Is (t, π⁺, μ⁻) bound?

With rounded mass ratios and Coulomb forces alone, (t, π⁺, μ⁻) has masses 27, 4/3 and 1 and charges 1, 1 and −1. In the 3D continuum (ħ = 1),
H = p₁²/54 + 3p₂²/8 + p₃²/2 + 1/r₁₂ − 1/r₁₃ − 1/r₂₃.
E is the bottom of the spectrum at zero total momentum.

Final and intermediate bounds are rounded outwards (lower ones down, upper ones up), with their coefficients rounded in the safe direction. The percentage comes from the printed numbers.

1. The threshold. The atom 13 has reduced mass 27/28 and energy −27/56 and the atom 23 has reduced mass 4/7 and energy −2/7, so binding means E < −27/56 ≈ −0.48214.

2. One exponential. Any state's mean energy bounds E from above. Put r₁₂ = x + y, r₁₃ = x + z, r₂₃ = y + z, with volume r₁₂r₁₃r₂₃ dx dy dz. For the weight exp(−αx − βy − γz), let Π = αβγ. In units of 1/Π³, the overlap (the integral of 1) is 2(α + β + γ)(αβ + αγ + βγ) − 4Π, and the integral of 1/r₁₂ is 2α²β² + (α + β + γ)Π. By parts, ψ = e^(−F) has ⟨p²⟩ = ⟨∇²F⟩/2. Between two exponentials with exponents a, b and a′, b′ at a particle, its p² gives (a + b)(a′ + b′) − (ab′ + a′b)(1 − cos θ), with θ the angle there, and the integral of 1 − cos θ₁ is 4α²(β + γ). Take ψ = exp(−r₁₂/2 − 13r₁₃/2).
ψ² has (α, β, γ) = (14, 1, 13), Π = 182 and overlap 2·28·209 − 4·182 = 10976. 1/r₁₂ gives 2·14² + 5096 = 5488, 1/r₁₃ gives 2·182² + 5096 = 71344 and 1/r₂₃ gives 2·13² + 5096 = 5434.
Then p₁² gives (1/2)·5488 + (13/2)·71344 = 466480, p₂² gives (1/2)·5488 = 2744 and p₃² gives (13/2)·71344 = 463736. The kinetic energy is (1/54)·466480 + (3/8)·2744 + (1/2)·463736 = 6521459/27 and the net attraction is −5488 + 71344 + 5434 = 71290.
Multiplying the exponents by λ gives ⟨H⟩ ≤ 22.0058λ² − 6.49508λ. At λ ≈ 0.1476, E ≤ −6.49508²/(4·22.0058) ≤ −0.47926. That is 0.60% above −27/56.

3. Two exponentials. Take ψ = φ + χ/3, with φ = exp(−r₁₂ − 14r₁₃) and χ = exp(2r₁₂ − 7r₁₃ − 9r₂₃).
φ² has (α, β, γ) = (30, 2, 28), Π = 1680 and overlap 2·60·956 − 4·1680 = 108000. 1/r₁₂ gives 2·60² + 100800 = 108000, 1/r₁₃ gives 2·840² + 100800 = 1512000 and 1/r₂₃ gives 2·56² + 100800 = 107072.
Then p₁² gives 108000 + 14·1512000 = 21276000, p₂² gives 108000 and p₃² gives 14·1512000 = 21168000. The kinetic energy is (1/54)·21276000 + (3/8)·108000 + (1/2)·21168000 = 11018500 and the net attraction is −108000 + 1512000 + 107072 = 1511072.
φχ has (α, β, γ) = (20, 8, 30), Π = 4800 and overlap 2·58·1000 − 4·4800 = 96800. 1/r₁₂ gives 2·160² + 278400 = 329600, 1/r₁₃ gives 2·600² + 278400 = 998400 and 1/r₂₃ gives 2·240² + 278400 = 393600. The three 1 − cos θ give 60800, 12800 and 100800.
Then p₁² gives 75·96800 + 21·60800 = 8536800, p₂² gives 7·96800 − 9·12800 = 562400 and p₃² gives 224·96800 − 126·100800 = 8982400. The kinetic energy is (1/54)·8536800 + (3/8)·562400 + (1/2)·8982400 = 43741700/9 and the net attraction is −329600 + 998400 + 393600 = 1062400.
χ² has (α, β, γ) = (10, 14, 32), Π = 4480 and overlap 2·56·908 − 4·4480 = 83776. 1/r₁₂ gives 2·140² + 250880 = 290080, 1/r₁₃ gives 2·320² + 250880 = 455680 and 1/r₂₃ gives 2·448² + 250880 = 652288.
Then p₁² gives −2·290080 + 7·455680 = 2609600, p₂² gives −2·290080 + 9·652288 = 5290432 and p₃² gives 7·455680 + 9·652288 = 9060352. The kinetic energy is (1/54)·2609600 + (3/8)·5290432 + (1/2)·9060352 = 177185176/27 and the net attraction is −290080 + 455680 + 652288 = 817888.
Relative to φ², the other two have the weights (2/3)·(7/20)³ ≈ 0.02858333 and (1/9)·(3/8)³ = 3/512. The sums are about 111257.7 for the norm, 11195870 for the kinetic energy and 1546231 for the attraction.
Multiplying the exponents by λ gives ⟨H⟩ ≤ 100.631λ² − 13.8977λ. At λ ≈ 0.06905, E ≤ −13.8977²/(4·100.631) ≤ −0.47983.

Result: E ≤ −27/56, the threshold itself. The trial states reach only −0.47983, so they fail to prove binding. Their failure doesn't prove its absence.